Bottom of the lowest band, from local energies, in a tetragonal lattice with space group P4₂22

A particle in the infinite continuum has H = −∇² + V, where

V = 0.8 C₁ + C₂ − 2 C₃
C₁ = cos x + cos y
C₂ = cos x cos z − cos y cos z
C₃ = sin x sin y sin z

The coordinates are the phases bᵢ·r of the cell's reciprocal basis, so ∇² = ∂x² + ∂y² + 0.75∂z², with energies in units of ħ²b₁²/2m. Reciprocal vectors G = (h, j, l) have integer entries, and |G|² = h² + j² + 0.75l². Bound the least energy E₀, which is measured from V's mean.

Bounds are rounded outwards (lower ones down, upper ones up). Percentages come from the printed numbers.

Term by term V ≥ −(0.8×2 + 1×2 + 2×1) = −5.6, and subdividing the cell proves V ≥ v = −2.33. To improve on E₀ ≥ −2.33, write H = (∇ + ∇S)†·(∇ + ∇S) + ε, with S real and periodic. Here ε = V + ∇²S − |∇S|² is the local energy of exp(−S). The first term is nonnegative and annihilates exp(−S), so min ε ≤ E₀ ≤ max ε (Barta).

Build S from C₁, C₂ and C₃. Each symmetrized wave C below has −∇²C = tC, so its coefficient in ∇Cᵢ·∇Cⱼ is that in CᵢCⱼ times (tᵢ + tⱼ − t)/2.

wave | t | size at most
C₁ | 1 | 2
C₂ | 1.75 | 2
C₃ | 2.75 | 1
C₄ = cos x cos y | 2 | 1
C₅ = cos 2z | 3 | 1
C₆ = cos 2x + cos 2y | 4 | 2
C₇ = cos 2x cos z − cos 2y cos z | 4.75 | 2
C₈ = cos x cos y cos 2z | 5 | 1
C₉ = sin 2x sin y sin z + sin x sin 2y sin z | 5.75 | 2
C₁₀ = cos 2x cos 2z + cos 2y cos 2z | 7 | 2
C₁₁ = cos 2x cos 2y | 8 | 1
C₁₂ = sin 2x sin y sin 2z − sin x sin 2y sin 2z | 8 | 2
C₁₃ = cos 2x cos 2y cos 2z | 11 | 1

C₁² = 1 + 2 C₄ + (1/2) C₆, so |∇C₁|² = 1 − (1/2) C₆
C₁C₂ = (1/2) C₇, so ∇C₁·∇C₂ = −(1/2) C₇
C₁C₃ = (1/2) C₉, so ∇C₁·∇C₃ = −(1/2) C₉
C₂² = 1/2 − C₄ + (1/2) C₅ + (1/4) C₆ − C₈ + (1/4) C₁₀, so |∇C₂|² = 7/8 − (3/4) C₄ + (1/8) C₅ − (1/16) C₆ + (3/4) C₈ − (7/16) C₁₀
C₂C₃ = (1/4) C₁₂, so ∇C₂·∇C₃ = −(7/16) C₁₂
C₃² = 1/8 − (1/8) C₅ − (1/8) C₆ + (1/8) C₁₀ + (1/8) C₁₁ − (1/8) C₁₃, so |∇C₃|² = 11/32 − (5/32) C₅ − (3/32) C₆ − (3/32) C₁₀ − (5/32) C₁₁ + (11/32) C₁₃

For S = s₁C₁ + s₂C₂ + s₃C₃, ε has mean −s₁² − 0.875 s₂² − 0.34375 s₃², and its terms include C₁ times 0.8 − s₁, C₂ times 1 − 1.75 s₂ and C₃ times −2 − 2.75 s₃.

The coefficients 0.8, 4/7 and −8/11 would make ∇²S cancel V. Tuned for a term-by-term estimate, S = 0.34 C₂ − 0.72 C₃ gives
ε = −0.27935 + 0.8 C₁ + 0.405 C₂ − 0.02 C₃ + 0.0867 C₄ + 0.06655 C₅ + 0.055825 C₆ − 0.0867 C₈ + 0.099175 C₁₀ + 0.081 C₁₁ − 0.2142 C₁₂ − 0.1782 C₁₃.
The waves add up to at most 3.6676 in size, so E₀ ≥ −3.947, which is no better than v.

Tuned for the true minimum, S = 0.38 C₁ + 0.32 C₂ − 0.51 C₃ gives
ε = −0.323409375 + 0.42 C₁ + 0.44 C₂ − 0.5975 C₃ + 0.0768 C₄ + 0.027840625 C₅ + 0.102984375 C₆ + 0.1216 C₇ − 0.0768 C₈ − 0.1938 C₉ + 0.069184375 C₁₀ + 0.040640625 C₁₁ − 0.1428 C₁₂ − 0.089409375 C₁₃.
Subdivision proves −0.963 ≤ ε ≤ 0.90 everywhere.

Since min ε is concave in S, it can be maximized numerically, and then proved by subdivision. The listed waves join S in order of their terms' sizes in the last ε above. The shortfall is measured from the upper end of −0.7681 ≤ E₀ ≤ −0.7680, which Ritz's method and a Schur complement give in 578 fully symmetric functions (the ground state is positive, so it has that symmetry).

waves in S | rounded coefficients of C₁, C₂, C₃ | E₀ ≥ | relative shortfall | time
C₁, C₂ and C₃ | 0.38, 0.32, −0.50 | −0.959 | 25% | 0.9 s
+ C₉, C₁₂ | 0.38, 0.32, −0.50 | −0.959 | 25% (no gain) | 2.3 s
+ C₆, C₇, C₁₀ | 0.45, 0.34, −0.50 | −0.917 | 19% | 3.9 s
+ C₄, C₅, C₈, C₁₁, C₁₃ | 0.51, 0.41, −0.61 | −0.815 | 6.1% | 0.5 s
+ 13 more from the previous row's ε | 0.55, 0.43, −0.62 | −0.795 | 3.5% | 1.0 s

Second-order perturbation theory gives −0.8²×1/1 − 1²×(1/2)/1.75 − 2²×(1/8)/2.75 ≈ −1.108, which is provably too low, by about 44% of |E₀|.

Scale V by λ, and compare the first row's bound and relative shortfall with those of the Schur complement on the 5 functions of least t, which lowers λV among the rest to a floor proved afresh for each λ. Barta's bounds use the unrounded coefficients.

λ | E₀ at most | floor of λV | rounded coefficients in S | Barta | Schur
0.25 | −0.066498 | −0.581 | 0.16, 0.12, −0.16 | −0.1162 (75%) | −0.066558 (0.090%)
1 | −0.7680 | −2.33 | 0.38, 0.32, −0.50 | −0.959 (25%) | −0.794 (3.4%)
4 | −5.15 | −9.29 | 0.85, 0.64, −1.3 | −5.78 (12%) | −8.03 (56%)
16 | −27.1 | −37.2 | 1.7, 1.3, −3.1 | −29.1 (7.4%) | −42.7 (58%)

Barta's bound is the higher only at λ = 4 and 16.